A one-dimensional cluster A₂B₂C with contact forces

The real line holds two bosons A of mass 1, two bosons B of mass 2 and one particle C of mass 9. H = Σpᵢ²/2mᵢ + Σgᵢⱼδ(xᵢ − xⱼ) over ten pairs (ħ = 1), where g(AA) = −1, g(AB) = −2, g(AC) = −1, g(BB) = −3 and g(BC) = 0. Is A₂B₂C stable, and where is the bottom E of its spectrum?

Decimal bounds, including those on the margin of stability, are rounded outwards (lower ones down, upper ones up). Percentages come from the printed bounds.

A pair of reduced mass μ has the cusp exp(−κ|x|), with κ = −μg: κ(AA) = 1 × 1/2 = 1/2, κ(AB) = 2 × 2/3 = 4/3, κ(AC) = 1 × 9/10 = 9/10, κ(BB) = 3 × 1 = 3 and κ(BC) = 0 × 18/11 = 0. So A₂ is bound at −½ × 1/2 × 1 = −1/4, AB is bound at −½ × 4/3 × 2 = −4/3, AC is bound at −½ × 9/10 × 1 = −9/20 and B₂ is bound at −½ × 3 × 3 = −9/2.

Hall–Post: the internal kinetic energy is the sum of the pairs' relative ones with weights (mᵢ + mⱼ)/15, and each weight divides that pair's energy. That gives E ≥ −(1/4)/(2/15) − 4 × (4/3)/(1/5) − 2 × (9/20)/(2/3) − (9/2)/(4/15) = −1403/30 ≥ −46.7667.

Barta: E is at least the least Hψ/ψ of any positive ψ. The product ψ of the ten cusps cancels every δ, and decays in each gap at the rate a = Σκ of the pairs spanning it. With vᵢ = −∂ᵢ ln ψ/mᵢ, the 16 orderings up to reflection have
ordering | a | v | Hψ/ψ = −Σ½mv² | probability, rounded to sum to 1
AABBC | 61/15, 107/15, 112/15, 9/5 | −61/15, −46/15, −1/6, 17/6, 1/5 | −3181/150 | 0.0842
AABCB | 61/15, 107/15, 112/15, 17/3 | −61/15, −46/15, −1/6, 1/5, 17/6 | −3181/150 | 0.0267
AACBB | 61/15, 107/15, 16/3, 17/3 | −61/15, −46/15, 1/5, −1/6, 17/6 | −3181/150 | 0.0374
ABABC | 61/15, 106/15, 112/15, 9/5 | −61/15, −3/2, −2/5, 17/6, 1/5 | −2821/150 | 0.0850
ABACB | 61/15, 106/15, 112/15, 17/3 | −61/15, −3/2, −2/5, 1/5, 17/6 | −2821/150 | 0.0270
ABBAC | 61/15, 106/15, 61/15, 9/5 | −61/15, −3/2, 3/2, 34/15, 1/5 | −6983/450 | 0.1560
ABBCA | 61/15, 106/15, 61/15, 61/15 | −61/15, −3/2, 3/2, 0, 61/15 | −9467/450 | 0.0691
ABCAB | 61/15, 106/15, 106/15, 17/3 | −61/15, −3/2, 0, 7/5, 17/6 | −2929/150 | 0.0285
ABCBA | 61/15, 106/15, 106/15, 61/15 | −61/15, −3/2, 0, 3/2, 61/15 | −9467/450 | 0.0199
ACABB | 61/15, 61/15, 16/3, 17/3 | −61/15, 0, −19/15, −1/6, 17/6 | −2569/150 | 0.0657
ACBAB | 61/15, 61/15, 106/15, 17/3 | −61/15, 0, −3/2, 7/5, 17/6 | −2929/150 | 0.0495
BAABC | 17/3, 106/15, 112/15, 9/5 | −17/6, −7/5, −2/5, 17/6, 1/5 | −7783/450 | 0.0610
BAACB | 17/3, 106/15, 112/15, 17/3 | −17/6, −7/5, −2/5, 1/5, 17/6 | −7783/450 | 0.0194
BABAC | 17/3, 106/15, 61/15, 9/5 | −17/6, −7/5, 3/2, 34/15, 1/5 | −2101/150 | 0.1120
BACAB | 17/3, 106/15, 106/15, 17/3 | −17/6, −7/5, 0, 7/5, 17/6 | −8107/450 | 0.0102
BBAAC | 17/3, 16/3, 61/15, 9/5 | −17/6, 1/6, 19/15, 34/15, 1/5 | −1741/150 | 0.1484
The least value, in AABBC, AABCB and AACBB, proves E ≥ −3181/150 ≥ −21.2067. The probabilities go as 1/Πa, halved for ABCBA and BACAB with no separate mirror image, and averaging with their unrounded values gives E ≤ −17.0586.

The v need not be a gradient. Squaring ∂ᵢ + mᵢvᵢ proves E ≥ −max Σ½mv² whenever the separation speeds of two neighbours, before and after their exchange, add up to at least −2g: 2 for AA, 4 for AB, 2 for AC, 6 for BB and 0 for BC. The optimum rounds to this, with v reversed and negated in mirror images.
ordering | v | Σ½mv²
AABBC | −3.81, −2.81, −0.51, 2.49, 0.29 | 18.04475
AABCB | −3.88, −2.88, −0.22, 0.25, 2.45 | 18.00655
AACBB | −3.7, −2.7, 0.17, −0.3, 2.7 | 18.00005
ABABC | −3.9, −1.9, −0.2, 2.52, 0.31 | 18.01785
ABACB | −4, −1.74, −0.4, 0.32, 2.53 | 17.9693
ABBAC | −4.23, −2.21, 0.79, 2.07, 0.55 | 17.95835
ABBCA | −3.78, −1.57, 1.43, 0.05, 3.57 | 18.0377
ABCAB | −3.77, −1.42, −0.04, 1.24, 2.85 | 18.02135
ABCBA | −3.77, −1.38, 0, 1.38, 3.77 | 18.0217
ACABB | −3.65, −0.24, −1.11, 0.23, 3.23 | 18.0223
ACBAB | −3.51, −0.08, −1.46, 1.2, 2.99 | 17.98055
BAABC | −3.23, −1.23, −0.23, 2.5, 0.33 | 17.95585
BAACB | −3.17, −1.43, −0.43, 0.35, 2.52 | 18.06545
BABAC | −3.57, −1.59, 0.74, 2.01, 0.58 | 18.0904
BACAB | −2.87, −1.22, 0, 1.22, 2.87 | 17.9622
BBAAC | −3.65, −0.65, 1.02, 2.02, 0.61 | 17.97985
In ABBCA, for instance, AB has 2.21 + 1.79 = 4 with BABCA, BB has 2 × 3 = 6, BC has −1.38 + 1.38 = 0 with ABCBA and CA has 3.52 − 1.52 = 2 with ABBAC. Hence E ≥ −18.0904.

For an upper bound, let the rate in a gap depend freely on the two groups that it separates: a = 3.9 for A–AB₂C, 6.1 for B–A₂BC, 3.3 for C–A₂B₂, 6.8 for A₂–B₂C, 7.5 for AB–ABC, 5.4 for AC–AB₂, 6.5 for B₂–A₂C and 7.9 for BC–A₂B.
ordering | probability, rounded to sum to 1 | v | Σ½mv² | contacts Σga
AABBC | 0.0877 | −3.9, −2.9, −0.55, 2.3, 11/30 | 18.01 | −3.9 − 13.6 − 23.7 = −41.2
AABCB | 0.0475 | −3.9, −2.9, −0.55, 0.2, 3.05 | 21.60 | −3.9 − 13.6 = −17.5
AACBB | 0.0577 | −3.9, −2.9, 1/30, 0.2, 3.05 | 21.16 | −3.9 − 6.8 − 18.3 = −29
ABABC | 0.0796 | −3.9, −1.8, −0.4, 2.3, 11/30 | 16.82 | −7.8 − 15 − 15.8 = −38.6
ABACB | 0.0430 | −3.9, −1.8, −0.4, 0.2, 3.05 | 20.41 | −7.8 − 15 − 7.9 = −30.7
ABBAC | 0.1164 | −3.9, −1.8, 1.05, 2.1, 11/30 | 14.76 | −7.8 − 22.5 − 10.8 − 3.3 = −44.4
ABBCA | 0.0985 | −3.9, −1.8, 1.05, 1/6, 3.9 | 19.68 | −7.8 − 22.5 − 3.9 = −34.2
ABCAB | 0.0453 | −3.9, −1.8, 0, 1.4, 3.05 | 21.13 | −7.8 − 7.5 − 12.2 = −27.5
ABCBA | 0.0354 | −3.9, −1.8, 0, 1.8, 3.9 | 21.69 | −7.8 − 7.8 = −15.6
ACABB | 0.0727 | −3.9, −1/6, −1.1, 0.2, 3.05 | 17.68 | −3.9 − 5.4 − 13 − 18.3 = −40.6
ACBAB | 0.0630 | −3.9, −1/6, −1.05, 1.4, 3.05 | 19.12 | −3.9 − 15 − 12.2 = −31.1
BAABC | 0.0509 | −3.05, −1.4, −0.4, 2.3, 11/30 | 16.26 | −12.2 − 7.5 − 15.8 = −35.5
BAACB | 0.0275 | −3.05, −1.4, −0.4, 0.2, 3.05 | 19.85 | −12.2 − 7.5 − 7.9 = −27.6
BABAC | 0.0744 | −3.05, −1.4, 1.05, 2.1, 11/30 | 14.20 | −12.2 − 15 − 10.8 − 3.3 = −41.3
BACAB | 0.0145 | −3.05, −1.4, 0, 1.4, 3.05 | 20.57 | −12.2 − 7.5 − 7.5 − 12.2 = −39.4
BBAAC | 0.0859 | −3.05, −0.2, 1.1, 2.1, 11/30 | 12.76 | −18.3 − 13 − 5.4 − 3.3 = −40
The unrounded entries give E ≤ −17.6644, and sums of 3, 8 and 24 such functions, with identical particles told apart and then symmetrized, give −17.7154, −17.7879 and −17.8070 (3.8 s).

Against E ≤ −17.8070, relative gaps are 163% for Hall–Post, 19% for Barta and 1.1% for the unrounded v, whose bound is −18.0105 (50 ms). Uncertified, the optimum's multipliers (and the trial state) give probability 0.089 (0.107) to ABBAC, 0.124 (0.106) to ABBCA and 0.093 (0.086) to AABBC, the trial state's three likeliest orderings, while ⟨δ⟩ is 1.81 (1.79) for AA, 2.39 (2.38) for AB, 2.07 (1.94) for AC, 3.64 (3.64) for BB and 1.80 (1.95) for BC.

The same bound on the fragments gives thresholds of at least −15.2598 for C + A₂B₂, at least −10.0969 for A + AB₂C, at least −9.5003 for AC + AB₂, at least −6.0439 for B₂ + A₂C, at least −5.6821 for B + A₂BC, at least −4.7501 for A₂ + B₂C, at least −3.6219 for BC + A₂B and at least −3.4426 for AB + ABC. So A₂B₂C is stable, by at least 2.5472, or about 14% of |E|.